A particle in a polyiamond of 46 triangles

·· ·· ·· ·· ▼A ▲B ▼C ·· ·· ·· ·· ·· ·· ··
·· ·· ▲D ▼E ▲F ▼G ▲H ▼I ▲J ·· ·· ·· ·· ··
·· ·· ·· ▲K ▼L ▲M ▼N ▲O ▼P ▲Q ·· ·· ·· ··
·· ·· ▲R ▼S ▲T ▼U ▲V ▼W ▲X ▼Y ▲Z ▼a ▲b ··
▼c ▲d ▼e ▲f ▼g ▲h ▼i ▲j ·· ·· ▼k ▲l ▼m ▲n
·· ▼o ·· ▼p ▲q ▼r ·· ▼s ·· ·· ·· ▼t ·· ··

These equilateral triangles of side 1 are joined along their common edges. Bound the lowest eigenvalue λ₁ of the continuum −∇² with hard walls. Where is the particle?

Bounds are rounded outwards (lower ones down, upper ones up), and the tabulated levels μ are rounded down. Gaps come from the printed bounds.

The area is 23√3/2, so Faber–Krahn gives λ₁ ≥ 0.9121. Along the three lattice directions, chord lengths ℓ are at most (6, 5, 5) in U and V; (6, 5, 4) in F, L and W; (5, 5, 4) in I, J, M, P and i. Each chord costs at least π²/ℓ², |∇ψ|² is 2/3 of the three squared derivatives' sum, and no triangle, listed or not, has a smaller Σ1/ℓ² than the first, so λ₁ ≥ (2π²/3)(1/36 + 1/25 + 1/25) ≥ 0.7091.

Crouzeix–Raviart functions are linear on each triangle and match only at edge midpoints. Their lowest level μ obeys μu = 16u − 4s, where s sums u over the other edges of an edge's two triangles. By Collatz–Wielandt, the largest s/u for any positive u on the 54 inner edges bounds μ from below:

edge | u | s | s/u ≤
AB | 12 | 12 + 30 = 42 | 3.500
BC | 12 | 12 + 30 = 42 | 3.500
BG | 30 | 12 + 12 + 41 + 45 = 110 | 3.667
DE | 8 | 27 | 3.375
EF | 27 | 8 + 41 + 48 = 97 | 3.593
FG | 41 | 30 + 27 + 48 + 45 = 150 | 3.659
FL | 48 | 27 + 41 + 41 + 67 = 176 | 3.667
GH | 45 | 30 + 41 + 33 + 60 = 164 | 3.645
HI | 33 | 45 + 60 + 16 = 121 | 3.667
HN | 60 | 45 + 33 + 75 + 67 = 220 | 3.667
IJ | 16 | 33 + 24 = 57 | 3.563
JP | 24 | 16 + 48 + 24 = 88 | 3.667
KL | 41 | 48 + 35 + 67 = 150 | 3.659
KS | 35 | 41 + 31 + 56 = 128 | 3.658
LM | 67 | 48 + 41 + 75 + 81 = 245 | 3.657
MN | 75 | 60 + 67 + 81 + 67 = 275 | 3.667
MU | 81 | 67 + 75 + 76 + 78 = 296 | 3.655
NO | 67 | 60 + 75 + 48 + 61 = 244 | 3.642
OP | 48 | 24 + 67 + 61 + 24 = 176 | 3.667
OW | 61 | 67 + 48 + 66 + 40 = 221 | 3.623
PQ | 24 | 24 + 48 + 16 = 88 | 3.667
QY | 16 | 24 + 19 + 13 = 56 | 3.500
RS | 31 | 35 + 22 + 56 = 113 | 3.646
Re | 22 | 31 + 18 + 30 = 79 | 3.591
ST | 56 | 35 + 31 + 76 + 63 = 205 | 3.661
TU | 76 | 81 + 56 + 63 + 78 = 278 | 3.658
Tg | 63 | 56 + 76 + 46 + 51 = 229 | 3.635
UV | 78 | 81 + 76 + 66 + 62 = 285 | 3.654
VW | 66 | 61 + 78 + 62 + 40 = 241 | 3.652
Vi | 62 | 78 + 66 + 48 + 33 = 225 | 3.630
WX | 40 | 61 + 66 + 19 = 146 | 3.650
XY | 19 | 16 + 40 + 13 = 69 | 3.632
YZ | 13 | 16 + 19 + 6 + 6 = 47 | 3.616
Za | 6 | 13 + 6 + 3 = 22 | 3.667
Zk | 6 | 13 + 6 + 3 = 22 | 3.667
ab | 3 | 6 + 3 = 9 | 3.000
bm | 3 | 3 + 3 + 2 = 8 | 2.667
cd | 7 | 18 + 7 = 25 | 3.572
de | 18 | 22 + 7 + 7 + 30 = 66 | 3.667
do | 7 | 7 + 18 = 25 | 3.572
ef | 30 | 22 + 18 + 46 + 24 = 110 | 3.667
fg | 46 | 63 + 30 + 24 + 51 = 168 | 3.653
fp | 24 | 30 + 46 + 10 = 86 | 3.584
gh | 51 | 63 + 46 + 48 + 30 = 187 | 3.667
hi | 48 | 62 + 51 + 30 + 33 = 176 | 3.667
hr | 30 | 51 + 48 + 11 = 110 | 3.667
ij | 33 | 62 + 48 + 9 = 119 | 3.607
js | 9 | 33 | 3.667
kl | 3 | 6 + 3 + 2 = 11 | 3.667
lm | 3 | 3 + 3 + 2 + 2 = 10 | 3.334
lt | 2 | 3 + 3 = 6 | 3.000
mn | 2 | 3 + 3 = 6 | 3.000
pq | 10 | 24 + 11 = 35 | 3.500
qr | 11 | 30 + 10 = 40 | 3.637

So μ ≥ 16 − 4×11/3 = 4/3, from BG, FL, HI, HN, JP, MN, OP, PQ, Za, Zk, de, ef, gh, hi, hr, js and kl. Liu's bound 1/λ₁ ≤ 1/μ + (0.1893h)² allows for what such functions miss on triangles of side h. With h = 1 it gives λ₁ ≥ 1.272. From above, take a continuous piecewise linear ψ with these values on the lattice with h = 1/2, where dots lie on the wall:

                 ·   ·   ·   ·   ·
                   ·   1   1   ·
             ·   ·   ·   3   ·   ·   ·
           ·   1   3   7   8   7   5   ·
         ·   ·   ·   9  14  14  11   6   ·
               ·  10  16  19  17  12   6   ·
             ·   9  16  20  19  14   9   4   ·   ·   ·
           ·   7  15  19  18  13   7   4   2   0   0   ·
 ·   ·   ·   5  11  16  16  11   ·   ·   ·   0   0   0   ·
   ·   1   2   6  11  12   9   4   ·       ·   0   0   0   ·
     ·   1   ·   5   7   6   ·   1   ·       ·   0   ·   ·   ·
       ·   ·   ·   3   3   ·   ·   ·           ·   ·
         ·       ·   ·   ·       ·               ·

With Σψ² = 5924 and Σψψ′ = 15863 over neighbouring pairs, λ₁ ≤ 32(17772 − 15863)/(17772 + 15863) ≤ 1.817. On finer meshes, the same two methods give:

h | edges | μ | lower | upper | gap/upper | time
1/2 | 246 | 1.5488 | 1.527 | 1.803 | 15% | 20 ms
1/4 | 1044 | 1.612 | 1.606 | 1.713 | 6.2% | 30 ms
1/8 | 4296 | 1.6388 | 1.637 | 1.680 | 2.6% | 0.1 s
1/16 | 17424 | 1.650 | 1.649 | 1.668 | 1.1% | 1.5 s (also bounding λ₂ to λ₅)

Given λ₂ ≥ 3.1 from the last mesh, Lehmann–Goerisch with 4473 quartic functions narrows this to 1.658327 ≤ λ₁ ≤ 1.658416.

From the largest down, the probabilities in the best trial state, and in brackets those of the Crouzeix–Raviart eigenvector at h = 1 (both uncertified), are U 11.9% (10.8%), M 11.0% (9.9%), N 8.9% (8.1%), T 8.7% (7.5%), V 7.4% (8.2%), O 6.7% (6.0%), g 5.5% (5.0%), L 5.1% (5.0%), W 5.0% (5.5%), S 3.8% (3.1%), H 3.7% (3.9%), h 3.2% (3.3%) and the other 34 together 19.1% (23.7%).